Order of two Bloch levels at X in a face-centred cubic lattice with space group Fm3̄m

A particle in the infinite continuum has H = −∇² + V, with

V = 4 C₁ − 1.5 C₂
C₁ = cos x cos y cos z
C₂ = cos 3x cos y cos z + cyclic

Lengths are in units of a/2π and energies of (2πħ/a)²/2m, for a cube of side a. Reciprocal vectors G = (h, j, l) have integer entries that are all even or all odd, and |G|² = h² + j² + l².

At Bloch vector k = (1, 0, 0), sector A is even under (x, y, z) → (−x, y, z), (x, −y, z) and (−x, z, −y). Sector B is even under (x, −y, z) and (x, −z, −y), and odd under (−x, y, z). Bound their lowest levels, E_A and E_B, and Δ = E_B − E_A. “+ cyclic” adds the two images, under x → y → z → x, of all the terms before it in its sum.

Bounds are rounded outwards (lower ones down, upper ones up). Percentages and bounds on Δ come from the printed numbers.

Term by term V ≥ −(4×1 + 1.5×3) = −8.5, and subdividing the cell proves V ≥ v = −3.12.

Sector A has symmetrized waves of kinetic energy 1, 2, 5, …, of which 13 are needed.

function | kinetic energy t | mean square
f₁ = cos x | 1 | 1/2
f₂ = cos y cos z | 2 | 1/4
f₃ = cos x cos 2y + cos x cos 2z | 5 | 1/2
f₄ = cos 2x cos y cos z | 6 | 1/8
f₅ = cos 3x | 9 | 1/2
f₆ = cos x cos 2y cos 2z | 9 | 1/8
f₇ = cos 3y cos z + cos y cos 3z | 10 | 1/2
f₈ = cos 3x cos 2y + cos 3x cos 2z | 13 | 1/2
f₉ = cos 2x cos 3y cos z + cos 2x cos y cos 3z | 14 | 1/4
f₁₀ = cos 3x cos 2y cos 2z | 17 | 1/8
f₁₁ = cos x cos 4y + cos x cos 4z | 17 | 1/2
f₁₂ = cos 4x cos y cos z | 18 | 1/8
f₁₃ = cos x cos 4y cos 2z + cos x cos 2y cos 4z | 21 | 1/4

C₁f₁ = (1/2) f₂ + (1/2) f₄
C₂f₁ = (1/2) f₄ + (1/2) f₇ + (1/2) f₉ + (1/2) f₁₂
Vf₁ = 2 f₂ + 1.25 f₄ − 0.75 f₇ − 0.75 f₉ − 0.75 f₁₂
C₁f₂ = (1/4) f₁ + (1/4) f₃ + (1/4) f₆
C₂f₂ = (1/4) f₃ + (1/4) f₅ + (1/2) f₆ + (1/4) f₈ + (1/4) f₁₀ + (1/4) f₁₁ + (1/4) f₁₃
Vf₂ = f₁ + 0.625 f₃ − 0.375 f₅ + 0.25 f₆ − 0.375 f₈ − 0.375 f₁₀ − 0.375 f₁₁ − 0.375 f₁₃

So f₁ has energy θ = 1, and squared couplings (after normalization) w₂ = 2²/2 = 2, w₄ = 1.25²/4 = 0.390625, w₇ = 0.75² = 0.5625, w₉ = 0.75²/2 = 0.28125 and w₁₂ = 0.75²/4 = 0.140625. Orthogonal to f₁ and f₂, H ≥ t + v ≥ 5 − 3.12 = 1.88. So E = −0.32 is a lower bound if the Schur complement of H − E on f₁ and f₂ is nonnegative. Each other function lowers that by at most the product of its couplings over t + v − E, which leaves 1/2 × [[a, b], [b, c]], with
a = 1.32 − 0.390625/3.2 − 0.5625/7.2 − 0.28125/11.2 − 0.140625/15.2 ≥ 1.085
c = 1.16 − 0.390625/2.2 − 0.15625/6.2 − 0.140625/10.2 − (45/256)/14.2 − 0.0703125/18.2 ≥ 0.927
b = 1
As a > 0 and ac ≥ b², E_A ≥ −0.32. From above, f₁ + u f₂ has energy (1 + 2 u + u²)/(1 + 0.5 u²), and u = −1 gives E_A ≤ 0.00.

Sector B starts at t = 1, 5, 6, …, of which 16 are needed.

function | t | mean square
g₁ = sin x | 1 | 1/2
g₂ = sin x cos 2y + sin x cos 2z | 5 | 1/2
g₃ = sin 2x cos y cos z | 6 | 1/8
g₄ = sin 3x | 9 | 1/2
g₅ = sin x cos 2y cos 2z | 9 | 1/8
g₆ = sin 3x cos 2y + sin 3x cos 2z | 13 | 1/2
g₇ = sin 2x cos 3y cos z + sin 2x cos y cos 3z | 14 | 1/4
g₈ = sin 3x cos 2y cos 2z | 17 | 1/8
g₉ = sin x cos 4y + sin x cos 4z | 17 | 1/2
g₁₀ = sin 4x cos y cos z | 18 | 1/8
g₁₁ = sin x cos 4y cos 2z + sin x cos 2y cos 4z | 21 | 1/4
g₁₂ = sin 5x | 25 | 1/2
g₁₃ = sin 3x cos 4y + sin 3x cos 4z | 25 | 1/2
g₁₄ = sin 5x cos 2y + sin 5x cos 2z | 29 | 1/2
g₁₅ = sin 3x cos 4y cos 2z + sin 3x cos 2y cos 4z | 29 | 1/4
g₁₆ = sin 5x cos 2y cos 2z | 33 | 1/8

C₁g₁ = (1/2) g₃
C₂g₁ = −(1/2) g₃ + (1/2) g₇ + (1/2) g₁₀
Vg₁ = 2.75 g₃ − 0.75 g₇ − 0.75 g₁₀
C₁g₃ = (1/8) g₁ + (1/8) g₂ + (1/8) g₄ + (1/8) g₅ + (1/8) g₆ + (1/8) g₈
C₂g₃ = −(1/8) g₁ + (1/8) g₅ + (1/8) g₆ + (1/4) g₈ + (1/8) g₉ + (1/8) g₁₁ + (1/8) g₁₂ + (1/8) g₁₃ + (1/8) g₁₄ + (1/8) g₁₅ + (1/8) g₁₆
Vg₃ = 0.6875 g₁ + 0.5 g₂ + 0.5 g₄ + 0.3125 g₅ + 0.3125 g₆ + 0.125 g₈ − 0.1875 g₉ − 0.1875 g₁₁ − 0.1875 g₁₂ − 0.1875 g₁₃ − 0.1875 g₁₄ − 0.1875 g₁₅ − 0.1875 g₁₆

Here θ = 1, and w₃ = 2.75²/4 = 1.890625, w₇ = 0.75²/2 = 0.28125 and w₁₀ = 0.75²/4 = 0.140625. Keeping g₁ and g₃, with E = 0.536 below 5 − 3.12:
a = 0.464 − 0.28125/10.344 − 0.140625/14.344 ≥ 0.427
c = 1.366 − 0.25/1.344 − (281/1024)/5.344 − (25/256)/9.344 − 0.0390625/13.344 − (9/512)/17.344 − 0.0703125/21.344 − (27/512)/25.344 − (9/1024)/29.344 ≥ 1.1085
b = 0.6875
As a > 0 and ac ≥ b², E_B ≥ 0.536. From above, g₁ + u g₃ has energy (1 + 1.375 u + 1.5 u²)/(1 + 0.25 u²), and u = −0.51 gives E_B ≤ 0.647.

So far 0.536 ≤ Δ ≤ 0.967, which already puts A lower. Now let P project on a sector's n functions of least kinetic energy, listed above or not. Ritz's upper bound ignores the rest. Schur's lower bound keeps the couplings to them, but lowers V to −3.12 among them. Aronszajn's lowers W = V + 3.12 ≥ 0 to WP(PWP)⁻¹PW, and also bounds the second level, which Temple's inequality needs.

sector | n | Ritz (upper) | Schur | Aronszajn | Temple | (upper − best lower)/splitting | time
A | 1 | 1.00 | −1.87 | −1.34 | −6.95 | 306% | 4 ms
A | 3 | −0.05 | −0.25 | −0.23 | −0.55 | 24% | 5 ms
A | 7 | −0.133 | −0.178 | −0.176 | −0.348 | 5.6% | 4 ms
A | 17 | −0.17062 | −0.17103 | −0.17102 | −0.17453 | 0.052% | 6 ms
A | 38 | −0.1709728 | −0.1709815 | −0.1709814 | −0.1711246 | 0.0011% | 9 ms
B | 1 | 1.00 | 0.24 | 0.36 | −1.63 | 84% | 4 ms
B | 3 | 0.633 | 0.580 | 0.583 | 0.490 | 6.5% | 4 ms
B | 7 | 0.605 | 0.592 | 0.592 | 0.555 | 1.7% | 4 ms
B | 17 | 0.59420 | 0.59404 | 0.59404 | 0.59297 | 0.021% | 5 ms
B | 39 | 0.59405529 | 0.59405443 | 0.59405444 | 0.59404225 | 0.00011% | 7 ms

Hence 0.76502724 ≤ Δ ≤ 0.76503669, and A is lower. Among all the levels at this k (uncertified), E_A is band 1 and E_B is band 2.

First-order perturbation theory gives Δ = 0, missing the splitting. Second order gives 1 − 2/1 − 0.390625/5 − 0.5625/9 − 0.28125/13 − 0.140625/17 ≈ −1.1705 for A, which is provably too low, by about 131% of |Δ|. For B it gives 1 − 1.890625/5 − 0.28125/13 − 0.140625/17 ≈ 0.5920, which is provably too low, by about 0.27% of |Δ|.

Against E_A ≈ −0.17098, at n = 7 the Ritz value, −0.13338, is 0.03760 too high and the Schur bound, −0.17766, is 0.00668 too low. The omitted part of the state has mean kinetic energy 16 and mean potential −0.9 (uncertified), where the bound assumes −3.12. Giving every omitted function the least of their kinetic energies, 13, makes the Schur bound −0.19142, which multiplies its error by 3.1. Using the floor −8.5 instead makes the Schur bound −0.21105, which multiplies its error by 6.0.